The ground-state spin of Fe₈Cu₈ as a square orthobicupola

Sites 1…8 are Fe³⁺ (s = 5/2); sites 9…16 are Cu²⁺ (s = 1/2). H = Σ J Sᵢ·Sⱼ over 32 bonds (model values, cm⁻¹):
J = 60 on 9–10, 9–12, 10–11, 11–12, 13–14, 13–16, 14–15, 15–16
J = 20 on the path 1–2–…–8, 1–8, 1–9, 1–13, 2–9, 2–13, 3–10, 3–14, 4–10, 4–14, 5–11, 5–15, 6–11, 6–15, 7–12, 7–16, 8–12, 8–16
Without diagonalizing, which total spin from 0 to 24 has the least energy E(S)? M is the total Sᶻ.

Bounds are rounded outwards (lower ones down, upper ones up). Differences and the percentage come from the printed bounds.

Lieb–Mattis fails on the loop 1–2–9–1, with its 3 antiferromagnetic bonds. A best collinear state turns 2, 4, 6, 8, 9, 11, 13, 15 down and frustrates 2–9, 2–13, 3–10, 3–14, 6–11, 6–15, 7–12, 7–16, for an energy −1520 + 2×200 = −1120 and |M| = 0.

S(A) sums the spins on the sites A, and a ⊗ b → c gives the sizes of two spins and of their sum. In a coupled state Sᵢ acts as gᵢS(A) (projection theorem), with g = 1 at first. Joining A to B adds the energy K times the product S(A)·S(B), where K = Σ J gᵢgⱼ over the bonds between them:
  Align S(1,7) to 5: g = 1/2.
  Align S(2,4) to 5: g = 1/2.
  Align S(9,11) to 1: g = 1/2.
  Align S(10,12) to 1: g = 1/2.
  Align S(13,15) to 1: g = 1/2.
  Align S(14,16) to 1: g = 1/2.
  S(2,4) with S₃, 5 ⊗ 5/2 → 5/2: product (8.75 − 30 − 8.75)/2 = −15, K = 2×20×(1/2) = 20, energy −300; g scales by (30 − 15)/8.75 = 12/7 and −5/7.
  S(9,11) with S(10,12), 1 ⊗ 1 → 0: product (0 − 2 − 2)/2 = −2, K = 4×60×(1/2)×(1/2) = 60, energy −120.
  S(1,7) with S₈, 5 ⊗ 5/2 → 5/2: product (8.75 − 30 − 8.75)/2 = −15, K = 2×20×(1/2) = 20, energy −300; g scales by (30 − 15)/8.75 = 12/7 and −5/7.
  S(2,3,4) with S₆, 5/2 ⊗ 5/2 → 5: product (30 − 8.75 − 8.75)/2 = 6.25, K = 0, energy 0; g scales by 1/2 and 1/2.
  S(13,15) with S(14,16), 1 ⊗ 1 → 0: product (0 − 2 − 2)/2 = −2, K = 4×60×(1/2)×(1/2) = 60, energy −120.
  S(1,7,8) with S₅, 5/2 ⊗ 5/2 → 5: product (30 − 8.75 − 8.75)/2 = 6.25, K = 0, energy 0; g scales by 1/2 and 1/2.
  S(1,5,7,8) with S(2,3,4,6), 5 ⊗ 5 → 0: product (0 − 30 − 30)/2 = −30, K = 20×(3/7)×(3/7) + 2×20×(3/7)×(1/2) + 20×(1/2)×(1/2) = 845/49, energy −25350/49.
So min E ≤ −2×300 − 2×120 − 25350/49 = −66510/49, with S = 0. A matrix-product state certifies E(0) ≤ −1426.3. Any sector with a lower bound above that is out.

Split H − 90M into solvable pieces and their symmetry images, whose minima add up to a lower bound. M′ is a piece's own M:
  10 S₁·S₈ − 20M′ is least at 5/2 ⊗ 5/2 → 1: 10×(−7.75) − 20×1 = −97.5; likewise S₂·S₃, S₄·S₅ and S₆·S₇
  5 S₉·S(1,2,10,12) is least at 1/2 ⊗ 6 → 11/2: 5×(−3.5) = −17.5 [8 images]
  5 S(1,2,9)² − 25M′ is least at spin 3/2: 5×3.75 − 25×(3/2) = −18.75 [8 images]
  5 S(1,12)·S(8,9) − 10M′ is least at 3 ⊗ 3 → 1: 5×(−11) − 10×1 = −65 [8 images]
  45 S(9,11)·S(10,12) − 45M′ is least at 1 ⊗ 1 → 0: 45×(−2) − 45×0 = −90; likewise S(13,15)·S(14,16)
Bonds in several pieces get their full J: 2×10 = 20 on 1–2; 10 + 2×5 = 20 on 1–8, 1–9; 45 + 3×5 = 60 on 9–10 (and bonds equivalent by symmetry). The pieces' fields total 2×25 + 20 + 2×10 = 90 on 1…8; 45 + 25 + 2×10 = 90 on 9…16. Subtract the squares' s(s+1) terms, 730. The sum is −4×97.5 − 8×17.5 − 8×18.75 − 8×65 − 2×90 − 730 = −2110, so at M = S, E(S) ≥ −2110 + 90S. That reaches −1426.3 at S ≈ 7.60, and excludes S ≥ 8.

A moment bound minimizes ⟨H⟩ requiring only ⟨O†O⟩ ≥ 0 for spin polynomials O of a given degree (at degree 3, scalars and vectors on connected sites), and that S² acts as S(S+1) in the moments used. Optimality adds two facts about a sector's lowest state: ⟨[H, Sᵢ·Sⱼ×Sₖ]⟩ = 0, and ⟨[O, [H, O]]⟩ ≥ 0 for O = Σ c Sᵢ·Sⱼ. Certified bounds on E(S) (costs are for S = 0), with a dash where one wasn't run:
S | multiplets | degree 1 (15 moments, <0.1 s) ≥ | degree 2 (502, 0.7 s) ≥ | + optimality (502, 2 s) ≥ | + degree 3 (2712, 15 s) ≥ | trial ≤
0 | 611,478 | −1880.1 | −1441.7 | −1435.8 | −1429.0 | −1426.3
1 | 1,771,056 | −1870.8 | −1432.3 | −1426.5 | −1419.4 | −1415.1
2 | 2,750,960 | −1852.2 | −1413.0 | – | – | –
3 | 3,463,824 | −1824.3 | −1383.7 | – | – | –
4 | 3,863,312 | −1787.2 | −1344.6 | – | – | –
5 | 3,947,944 | −1740.8 | −1295.5 | – | – | –
6 | 3,756,536 | −1685.1 | −1236.4 | – | – | –
7 | 3,356,752 | −1620.1 | −1167.5 | – | – | –
The spins not listed are already excluded.

Degree 1 removes none; degree 2 removes S = 2 to 7; optimality removes none; degree 3 removes S = 1. E(0) is enclosed to 2.7 cm⁻¹ (0.19% of 1426.3). So the ground state has S = 0, as the collinear state suggests. The lowest level of another spin lies between −1419.4 + 1426.3 = 6.9 and −1415.1 + 1429 = 13.9 cm⁻¹ higher.

Uncertified, symmetrized ⟨Sᵢ·Sⱼ⟩ at S = 0 in the last relaxation (trial state in brackets), for one bond of each symmetry class: −6.91 (−6.93) on 1–2, −7.35 (−7.34) on 1–8, −0.20 (−0.18) on 1–9, −0.47 (−0.47) on 9–10.